Weighted cluster bounds for the spinless model with two repulsions on the trimerized chain at n = 1/3

Spinless fermions move on an infinite one-dimensional lattice with sites A, B and C in each cell. Each cell's bonds, with the far end's cell offset in brackets, are of four types:
  α (in trimers): A–B, B–C, with t = 1, V = 2
  β (between trimers): C–A(1), with t = 0.3, V = 0.6
  γ (farther pairs): A–C, with t = 0, V = 0.5
  δ (farther pairs): B–A(1), C–B(1), with t = 0, V = 0.5
Each site has four bonds.

  H = Σ_bonds [−t T_ij + V n_i n_j],

with T_ij = c†_i c_j + h.c. and n_i = c†_i c_i. There are n = 1/3 fermions per site, or 1 per cell, and e is the ground-state energy per site. How well do clusters of 2 to 14 sites bound e from below?

Bounds are rounded outwards (lower ones down, upper ones up), and a tiny safety margin can shift even round values. Unless stated otherwise, gaps and percentages come from the printed numbers.

Single bonds. First write H as a sum of two-site operators h.
  α, 2 per cell (1 = A, 2 = B): h = −T_12 + 2 n_1 n_2. With N = 0 to 2 fermions the lowest levels are 0, −1 and 2.
  β, 1 per cell (1 = C, 2 = A): h = −0.3 T_12 + 0.6 n_1 n_2. The levels are 0, −0.3 and 0.6.
  γ, 1 per cell (1 = A, 2 = C): h = 0.5 n_1 n_2. The levels are 0, 0 and 0.5.
  δ, 2 per cell (1 = B, 2 = A): the same h as γ.
The minima add, so e ≥ [2 × (−1) − 0.3 + 0 + 2 × (0)]/3 ≥ −0.7667.

Upper bounds come from trial states. Uncorrelated sites, filled at random, have energy 61/270. A Hartree–Fock state with about equal densities on equivalent sites gives e ≤ −0.421699. A matrix-product state of bond dimension 16 gives e ≤ −0.423140. A gap is the distance from a lower bound to −0.423140, relative to the energy 61/270 + 0.423140 ≈ 0.649066 gained over the uncorrelated sites.

Anderson's clusters. Averaging a ground state over the lattice's symmetries keeps its energy and gives equivalent terms equal means. The equivalent sites are A ~ C. So if a cluster operator h has the same total coefficient, for each type of term, as one cell of H − μ Σ n_i, then 3e − μ = ⟨h⟩, which is at least the lowest level λ of h over all sectors of particle number. Each bound has its own best μ, and a cluster's means refer to a mixture of the lowest states of h with the right density. Several clusters (I, II, …) may share h, and then their λ add. In equal sharing, each of them counts once for every symmetric copy that it has per cell. The table gives the lower bound on e when each total is shared equally, and when the shares are optimized. Sites are named by position, so B1 is site B of cell 1.
row | sites | shape | bonds | largest sector | equal weights | optimized | gap | seconds
(a) | B0 C0 A1; A0 B0 C0 | triangle; triangle | 1α 1β 1δ; 2α 1γ | 3 | −0.583713 | −0.524049 | 16% | <0.1
(b) | A0 B0 C0 A1 | two triangles | 2α 1β 1γ 1δ | 6 | −0.435279 | −0.429561 | 0.99% | <0.1
(c) | A0 B0 C0 A1 B1 | three triangles | 3α 1β 1γ 2δ | 10 | −0.436114 | −0.427423 | 0.66% | <0.1
(d) | A0 B0 C0 A1 B1 C1 | four triangles | 4α 1β 2γ 2δ | 20 | −0.440503 | −0.427357 | 0.65% | 0.1
(e) | B0 C0 A1 B1 C1 A2 B2 | five triangles | 4α 2β 1γ 4δ | 35 | −0.433551 | −0.424592 | 0.22% | 0.1
(f) | A0 B0 C0 A1 B1 C1 A2 B2 | six triangles | 5α 2β 2γ 4δ | 70 | −0.431103 | −0.423579 | 0.068% | 0.2
(g) | A0 B0 C0 A1 B1 C1 A2 B2 C2 | seven triangles | 6α 2β 3γ 4δ | 126 | −0.432125 | −0.423561 | 0.065% | 0.3
(h) | B0 C0 A1 B1 C1 A2 B2 C2 A3 B3 | eight triangles | 6α 3β 2γ 6δ | 252 | −0.429267 | −0.423302 | 0.025% | 0.4
(i) | A0 B0 C0 A1 B1 C1 A2 B2 C2 A3 B3 C3 | ten triangles | 8α 3β 4γ 6δ | 924 | −0.428878 | −0.423216 | 0.012% | 0.9
(j) | A0 B0 C0 A1 B1 C1 A2 B2 C2 A3 B3 C3 A4 B4 | twelve triangles | 9α 4β 4γ 8δ | 3432 | −0.427589 | −0.423168 | 0.0043% | 16
With equal weights (c), (d) and (g) each lose to some smaller cluster. Optimized, (d) with 6 sites beats every equal-weight row.

Number the sites as listed, from 1. Row (a) has bonds α 12, β 23, δ 13 in I and α 12 23, γ 13 in II. Its optimized weights, at μ = 0, round to
  h on I = −0.77 T_12 − 0.3 T_23 + 2 n_1 n_2 + 0.6 n_2 n_3 + n_1 n_3 + 0.6 n_2 − 0.38 n_3 − 0.07 n_1.
  h on II = −1.23(T_12 + T_23)/2 + 2(n_1 n_2 + n_2 n_3)/2 + 0.5 n_1 n_3 − 0.22(n_1 + n_3)/2 + 0.07 n_2.
With 0, 1, 2, … fermions the lowest levels are about 0.00, −0.678, −0.12, 3.75 on I; 0.00, −0.894, −0.31, 2.35 on II. The proved minima give e ≥ [−0.677773 − 0.894386]/3 = −0.524053. A separate certificate, not shown, has less rounded coefficients, and its own minima over all particle numbers give −0.524049.

Row (c) has bonds α 12 23 45, β 34, γ 13, δ 24 35. Its optimized weights, at μ = −0.253, round to
  h = −1.356 T_12 − 0.644 T_45 − 0.3 T_34 − 2 n_1 n_2 + 5.27 n_2 n_3 + 0.73 n_4 n_5 + 0.6 n_3 n_4 + 0.5 n_1 n_3 + 1.068 n_2 n_4 − 0.068 n_3 n_5 + 1.16 n_1 − 0.942 n_3 + 0.288 n_4 − 0.19 n_2 + 0.443 n_5.
The levels are about 0.00, −1.030, −1.030, −0.92, 1.46, 6.86. The proved minimum gives e ≥ [−1.030001 − 0.253]/3 = −0.427667. A separate certificate with less rounded coefficients gives −0.427423.

Row (d) has bonds α 12 23 45 56, β 34, γ 13 46, δ 24 35. Its optimized weights, at μ = −0.545, round to
  h = −1.629(T_12 + T_56)/2 − 0.371(T_23 + T_45)/2 − 0.3 T_34 − 3.087(n_1 n_2 + n_5 n_6)/2 + 7.087(n_2 n_3 + n_4 n_5)/2 + 0.6 n_3 n_4 + 0.5(n_1 n_3 + n_4 n_6)/2 + (n_2 n_4 + n_3 n_5)/2 + 1.852(n_1 + n_6)/2 − 0.762(n_3 + n_4)/2 + 0.545(n_2 + n_5)/2.
The levels are about 0.00, −0.737, −0.737, −0.709, −0.736, 2.90, 7.73. The proved minimum gives e ≥ [−0.737321 − 0.545]/3 ≥ −0.427441. A separate certificate with less rounded coefficients gives −0.427357.

Row (f) has bonds α 12 23 45 56 78, β 34 67, γ 13 46, δ 24 35 57 68. In its certificate, at μ = 0.004, h is the sum over rows of the coefficient times the average of the operators.
operators | equal share | mean at equal shares (uncertified) | optimized coefficient, rounded
T_ij on α bonds, total −2:
  T_12 | 1/5 | 0.80 | −0.077
  T_23 | 1/5 | 0.59 | −0.073
  T_45 | 1/5 | 0.67 | −0.943
  T_56 | 1/5 | 0.64 | −0.849
  T_78 | 1/5 | 0.77 | −0.058
T_ij on β bonds, total −0.3:
  T_34 | 1/2 | 0.10 | −0.156
  T_67 | 1/2 | 0.18 | −0.144
n_i n_j on α bonds, total 4:
  n_1 n_2 | 1/5 | 0.0001 | −0.065
  n_2 n_3 | 1/5 | 0.002 | 0.741
  n_4 n_5 | 1/5 | 0.001 | 1.307
  n_5 n_6 | 1/5 | 0.002 | 1.508
  n_7 n_8 | 1/5 | 0.0007 | 0.509
n_i n_j on β bonds, total 0.6:
  n_3 n_4 | 1/2 | 0.03 | 0.304
  n_6 n_7 | 1/2 | 0.06 | 0.296
n_i n_j on γ bonds, total 0.5:
  n_1 n_3 | 1/2 | 0.003 | 0.04
  n_4 n_6 | 1/2 | 0.004 | 0.46
n_i n_j on δ bonds, total 1:
  n_2 n_4 | 1/4 | 0.11 | 0.249
  n_3 n_5 | 1/4 | 0.08 | 0.26
  n_5 n_7 | 1/4 | 0.15 | 0.291
  n_6 n_8 | 1/4 | 0.08 | 0.2
n_i on A and C, total −0.008:
  n_1 | 1/5 | 0.31 | 0.052
  n_3 | 1/5 | 0.17 | −0.156
  n_4 | 1/5 | 0.23 | 0.169
  n_6 | 1/5 | 0.22 | 0.056
  n_7 | 1/5 | 0.32 | −0.129
n_i on B, total −0.004:
  n_2 | 1/3 | 0.52 | −0.027
  n_5 | 1/3 | 0.50 | 0.037
  n_8 | 1/3 | 0.47 | −0.014
The levels are about 0.00, −1.20, −1.275, −1.275, −1.22, −0.61, 0.26, 1.79, 6.09. The proved minimum gives e ≥ [−1.274956 + 0.004]/3 = −0.423652. A separate certificate with less rounded coefficients gives −0.423579. Equal weights let ⟨T_12⟩ exceed ⟨T_23⟩ by 0.21, and the optimum brings both to about 0.70.

Reweighting (f) gains 0.007524, or 94% of its gap at equal weights. By the unrounded bounds of separate runs, reweighting only T_ij gives 86% of that gain, only n_i gives 68% and only n_i n_j gives 49%. Reweighting all but T_ij gives 91%, all but n_i gives 98% and all but n_i n_j gives 95%.

Result: −0.423168 ≤ e ≤ −0.423140, a gap of 0.0043%. The lower bound comes from row (j), by a separate certificate that is not shown.